Does a stack of four dielectric layers reflect at every angle up to 90°?

An infinite stack of period 1 has thicknesses d = 0.1, 0.1, 0.4 and 0.4 and permittivities ε = 16, 4, 2 and 8. Let ν be the period over the vacuum wavelength, and λ = (2πν)². Light that has angle θ in vacuum obeys −(p u′)′ = λ w u, with p = 1 and w = ε − sin²θ for TE waves, or p = 1/ε and w = 1 − sin²θ/ε for TM waves. The first gap runs from ν₁ to ν₂. Is any frequency in it for both polarizations and all θ ≤ 90°?

Bounds are rounded outwards (lower ones down, upper ones up). Percentages come from the printed numbers.

As θ grows w falls, so by min–max every edge rises, and only ν₂ at 0° and ν₁ at 90° matter. At 0° the two polarizations have the same bands, so start there with TE. The edges are the two lowest antiperiodic eigenvalues λⱼ = 1/xⱼ, and by Hadamard's theorem the period's transfer matrix has (2 + tr T)/4 = Π(1 − λxⱼ). A layer with r = d/p, m = wd and φ² = λrm multiplies (u, pu′) by [[cos φ, r sin φ/φ], [−λm sin φ/φ, cos φ]]. The running product T is a power series with exact rational coefficients, shown here cut short and rounded:

through layer | r | m | T₁₁ | T₁₂ | T₂₁ | T₂₂
1 | 0.1 | 1.6 | 1 − 0.08λ + 0.0010667λ² | 0.1 − 0.0026667λ | −1.6λ + 0.042667λ² | 1 − 0.08λ + 0.0010667λ²
2 | 0.1 | 0.4 | 1 − 0.26λ + 0.0080667λ² | 0.2 − 0.013333λ | −2λ + 0.10933λ² | 1 − 0.14λ + 0.0040667λ²
3 | 0.4 | 0.8 | 1 − 1.22λ + 0.14033λ² | 0.6 − 0.12267λ | −2.8λ + 0.68λ² | 1 − 0.46λ + 0.049933λ²
4 | 0.4 | 3.2 | 1 − 2.98λ + 1.5003λ² | 1 − 0.776λ | −6λ + 7.0587λ² | 1 − 3.02λ + 1.2147λ²

The full, unrounded product has
(2 + tr T)/4 ≈ 1 − 1.5 λ + 0.67876667 λ² − 0.11970133 λ³ + 0.011254976 λ⁴ − 0.00065815120 λ⁵ + …

The xⱼ are the Green's operator's eigenvalues, all positive, and Newton's identities give its traces sₙ = Σ xⱼⁿ:
s₁ = Σr Σm/4 = 1×6/4 = 1.5
s₂ ≈ 1.5 s₁ − 0.67876667 × 2 ≈ 0.89246666
s₃ ≈ 1.5 s₂ − 0.67876667 s₁ + 0.11970133 × 3 ≈ 0.67965398
s₄ ≈ 1.5 s₃ − 0.67876667 s₂ + 0.11970133 s₁ − 0.011254976 × 4 ≈ 0.54823644
s₅ ≈ 1.5 s₄ − 0.67876667 s₃ + 0.11970133 s₂ − 0.011254976 s₁ + 0.00065815120 × 5 ≈ 0.45426593

Since x₁ ≤ s₁, ν₁ ≥ 0.129 (Lyapunov, Krein). The ratio sₙ/sₙ₋₁ bounds x₁ from below, being a weighted mean of the xⱼ. Likewise the roots of (s₃ − xs₂)(s₅ − xs₄) = (s₄ − xs₃)² are Ritz values, and bound x₁ and x₂ from below. From these s₂ to s₅, x² − 1.199352x + 0.2990674 ≈ 0, so x₁ ≥ 0.84573 and x₂ ≥ 0.353. Each leaves less of s₅ for the other: x₁⁵ + x₂⁵ ≤ s₅, with x₂ ≤ x₁, gives x₁ ≤ 0.85194 and x₂ ≤ 0.465. The exact traces confirm all four. Without rounding, in terms of ν = 1/(2π√x), and ending at other traces, against a true gap of about 0.078317 (uncertified, from the roots of 2 + tr T):

last trace | ν₁ | ν₂ | share of the gap proved
1 | ≥ 0.129 | ≥ 0.183 | none
2 | [0.163, 0.207] | ≥ 0.194 | none
3 | [0.169, 0.183] | ≥ 0.202 | 24.3%
4 | [0.1715, 0.1761] | [0.211, 0.411] | 44.6%
5 | [0.17243, 0.17307] | [0.233, 0.268] | 76.5%
6 | [0.172610, 0.172659] | [0.2472, 0.2532] | 95.2%
7 | [0.1726255, 0.1726289] | [0.25036, 0.25125] | 99.3%
8 | [0.1726265, 0.1726268] | [0.25085, 0.25099] | 99.9%
9 | [0.1726266, 0.1726267] | [0.250930, 0.250950] | 99.98%

For TM at 90°:

through layer | r | m | T₁₁ | T₁₂ | T₂₁ | T₂₂
1 | 1.6 | 0.09375 | 1 − 0.075λ + 0.0009375λ² | 1.6 − 0.04λ | −0.09375λ + 0.0023438λ² | 1 − 0.075λ + 0.0009375λ²
2 | 0.4 | 0.075 | 1 − 0.1275λ + 0.003225λ² | 2 − 0.096λ | −0.16875λ + 0.00975λ² | 1 − 0.21λ + 0.0057λ²
3 | 0.8 | 0.2 | 1 − 0.3425λ + 0.025892λ² | 2.8 − 0.44533λ | −0.36875λ + 0.054083λ² | 1 − 0.69λ + 0.053433λ²
4 | 3.2 | 0.35 | 1 − 2.0825λ + 0.66329λ² | 6 − 4.8187λ | −0.71875λ + 0.44579λ² | 1 − 2.23λ + 0.8309λ²

The full, unrounded product has
(2 + tr T)/4 ≈ 1 − 1.078125 λ + 0.37354792 λ² − 0.050957361 λ³ + 0.0037095118 λ⁴ − 0.00016787923 λ⁵ + …

s₁ = Σr Σm/4 = 6×0.71875/4 = 1.078125
s₂ ≈ 1.078125 s₁ − 0.37354792 × 2 ≈ 0.41525768
s₃ ≈ 1.078125 s₂ − 0.37354792 s₁ + 0.050957361 × 3 ≈ 0.19784042
s₄ ≈ 1.078125 s₃ − 0.37354792 s₂ + 0.050957361 s₁ − 0.0037095118 × 4 ≈ 0.098278418
s₅ ≈ 1.078125 s₄ − 0.37354792 s₃ + 0.050957361 s₂ − 0.0037095118 s₁ + 0.00016787923 × 5 ≈ 0.050054056

From these s₂ to s₅, x² − 0.8035082x + 0.1461454 ≈ 0, so x₁ ≥ 0.52528 and x₂ ≥ 0.278. Then x₁ ≤ 0.54571 and x₂ ≤ 0.399. The exact traces confirm all four. Without rounding, in terms of ν = 1/(2π√x), and ending at other traces, against a true gap of about 0.05269:

last trace | ν₁ | ν₂ | share of the gap proved
1 | ≥ 0.153 | ≥ 0.216 | none
2 | [0.198, 0.257] | ≥ 0.235 | none
3 | [0.208, 0.231] | ≥ 0.237 | 11.4%
4 | [0.212, 0.225] | [0.241, 0.558] | 30.4%
5 | [0.2154, 0.2196] | [0.252, 0.302] | 61.5%
6 | [0.21684, 0.21736] | [0.2651, 0.2736] | 90.6%
7 | [0.217030, 0.217076] | [0.2690, 0.2703] | 98.5%
8 | [0.2170468, 0.2170508] | [0.26964, 0.26981] | 99.8%
9 | [0.2170483, 0.2170487] | [0.269729, 0.269751] | 99.98%

So ν₁ at 90° lies in [0.2170483, 0.2170487] for TM, and nine traces likewise put it in [0.18377, 0.18378] for TE, against [0.250930, 0.250950] for ν₂ at 0°. Hence 0.2170487 < ν < 0.250930 is in the gap throughout, which is 43% of the gap proved at 0°.